A metal ion with 10 nuclei, in a field

An electron spin 1/2 has H = 400 Sᶻ + Σ A S·I (model values, MHz) with 1 × ⁵⁹Co (I = 7/2, A = 60), 6 × ¹⁹F (I = 1/2, A = 30), 1 × ¹H (I = 1/2, A = −12) and 2 × ¹⁹F (I = 1/2, A = −50). Bound the lowest energy E at M = Sᶻ + Σ Iᶻ = −7/2, −1/2 and 11/2.

Bounds are rounded outwards (lower ones down, upper ones up), and the pieces' minima and the coefficients in Hψ/ψ are rounded down. Gains and percentages come from the printed bounds.

A star of bonds has no sign problem, so by Perron–Frobenius each group's total spin K is maximal in the lowest state, K = (7/2, 3, 1/2, 1). Give each a piece A S·K + βSᶻ − μm, with m = Sᶻ + Kᶻ. These sum to H − μM if Σβ = 400 + 3μ, and then E ≥ μM + the sum of their minima. Their lower Breit–Rabi levels are −A/4 − μm − ½√(A²(K+½)² + 2Aβm + β²), or AK/2 ± β/2 − μm in the stretched states m = ±(K+½). With μ = 0, β = (267, 133, 0, 0) gives E ≥ −252.176 − 117.800 − 3.000 − 25.000 = −397.976 at every M.

Barta's bound is E ≥ min Hψ/ψ for any ψ > 0, with the off-diagonal elements made negative. View a group as 2K qubits with n up, and take ψ = Π zⁿ. To the diagonal energy, flip-flops add −Σ|A|z(2K − n)/2 with the electron up, and −Σ|A|n/(2z) with it down.

M = −7/2. The basis state Sᶻ = −1/2, Kᶻ = (3/2, −3, −1/2, −1) gives E ≤ −(400 + 60×3/2 − 30×3 + 12×1/2 + 50×1)/2 = −228. With μ = −21 the minima are:
  A = 60, β = 253.6, at m = 0: −15 − ½√(240² + 253.6²) ≥ −189.581
  A = 30, β = 152.9, at m = −5/2: −7.5 − 52.5 − ½√(105² − 22935 + 152.9²) ≥ −113.546
  A = −12, β = −25.7, at m = 0: 3 − ½√(12² + 25.7²) ≥ −11.182
  A = −50, β = −43.8, at m = −3/2 (stretched): −25 + 21.9 − 31.5 ≥ −34.600
So E ≥ −189.581 − 113.546 − 11.182 − 34.600 + 73.5 = −275.409. With z = (1.56, 0.439, 1, 1), Hψ/ψ is at least:
  electron up, Σn = 4: −345.11 + 76.8n₁ + 21.585n₂, least at (0, 1, 1, 2): −323.525
  electron down, Σn = 5: −78 − 49.231n₁ − 49.169n₂, least at (5, 0, 0, 0): −324.155
So E ≥ −324.155 by Barta. Diagonalizing 48 states certifies [−267.489, −267.488], with ⟨Kᶻ⟩ ≈ (0.72, −2.38, −0.50, −0.94).

M = −1/2. The basis state Sᶻ = −1/2, Kᶻ = (7/2, −2, −1/2, −1) gives E ≤ −(400 + 60×7/2 − 30×2 + 12×1/2 + 50×1)/2 = −303. With μ = −16 the minima are:
  A = 60, β = 211, at m = 2: −15 + 32 − ½√(240² + 50640 + 211²) ≥ −178.424
  A = 30, β = 196.9, at m = −3/2: −7.5 − 24 − ½√(105² − 17721 + 196.9²) ≥ −121.046
  A = −12, β = −20.4, at m = 0: 3 − ½√(12² + 20.4²) ≥ −8.834
  A = −50, β = −35.5, at m = −3/2 (stretched): −25 + 17.75 − 24 ≥ −31.250
So E ≥ −178.424 − 121.046 − 8.834 − 31.250 + 8 = −331.554. With z = (2.1, 1.5, 1, 1), Hψ/ψ is at least:
  electron up, Σn = 7: −554 + 93n₁ + 37.5n₂, least at (0, 4, 1, 2): −404
  electron down, Σn = 8: −78 − 44.286n₁ − 25n₂, least at (7, 1, 0, 0): −413.002
So E ≥ −413.002 by Barta. Diagonalizing 78 states certifies [−323.62, −323.61], with ⟨Kᶻ⟩ ≈ (2.60, −1.20, −0.50, −0.96).

M = 11/2. The basis state Sᶻ = −1/2, Kᶻ = (7/2, 3, 1/2, −1) gives E ≤ −(400 + 60×7/2 + 30×3 − 12×1/2 + 50×1)/2 = −372. With μ = 5 the minima are:
  A = 60, β = 245, at m = 3: −15 − 15 − ½√(240² + 88200 + 245²) ≥ −256.840
  A = 30, β = 121, at m = 5/2: −7.5 − 12.5 − ½√(105² + 18150 + 121²) ≥ −124.662
  A = −12, β = 31, at m = 0: 3 − ½√(12² + 31²) ≥ −13.621
  A = −50, β = 18, at m = −3/2 (stretched): −25 − 9 + 7.5 ≥ −26.500
So E ≥ −256.840 − 124.662 − 13.621 − 26.500 + 27.5 = −394.123. With z = (7.11, 15.2, 41.5, 1.31), Hψ/ψ is at least:
  electron up, Σn = 13: −3097.6 + 243.3n₁ + 243n₂ + 243n₃ + 7.75n₄, least at (4, 6, 1, 2): −407.9
  electron down, Σn = 14: −78 − 34.22n₁ − 15.987n₂ + 5.855n₃ + 5.916n₄, least at (7, 6, 1, 0): −407.607
So E ≥ −407.9 by Barta. Diagonalizing 24 states certifies [−383.0208, −383.0207], with ⟨Kᶻ⟩ ≈ (3.48, 2.99, 0.50, −0.99).

Each bound's distance from the upper end of E's enclosure, relative to that end's gain below the basis state. The last two bounds optimize a log ψ that is quadratic in the n's:
M | gain | pieces | Barta | quadratic, lower | quadratic, upper
−7/2 | 39.488 | 20% | 144% | −267.85 (0.92%) | −267.482 (0.015%)
−1/2 | 20.61 | 39% | 434% | −328.25 (23%) | −323.40 (1.0%)
11/2 | 11.0207 | 101% | 226% | −383.0228 (0.019%) | −383.0203 (<0.01%)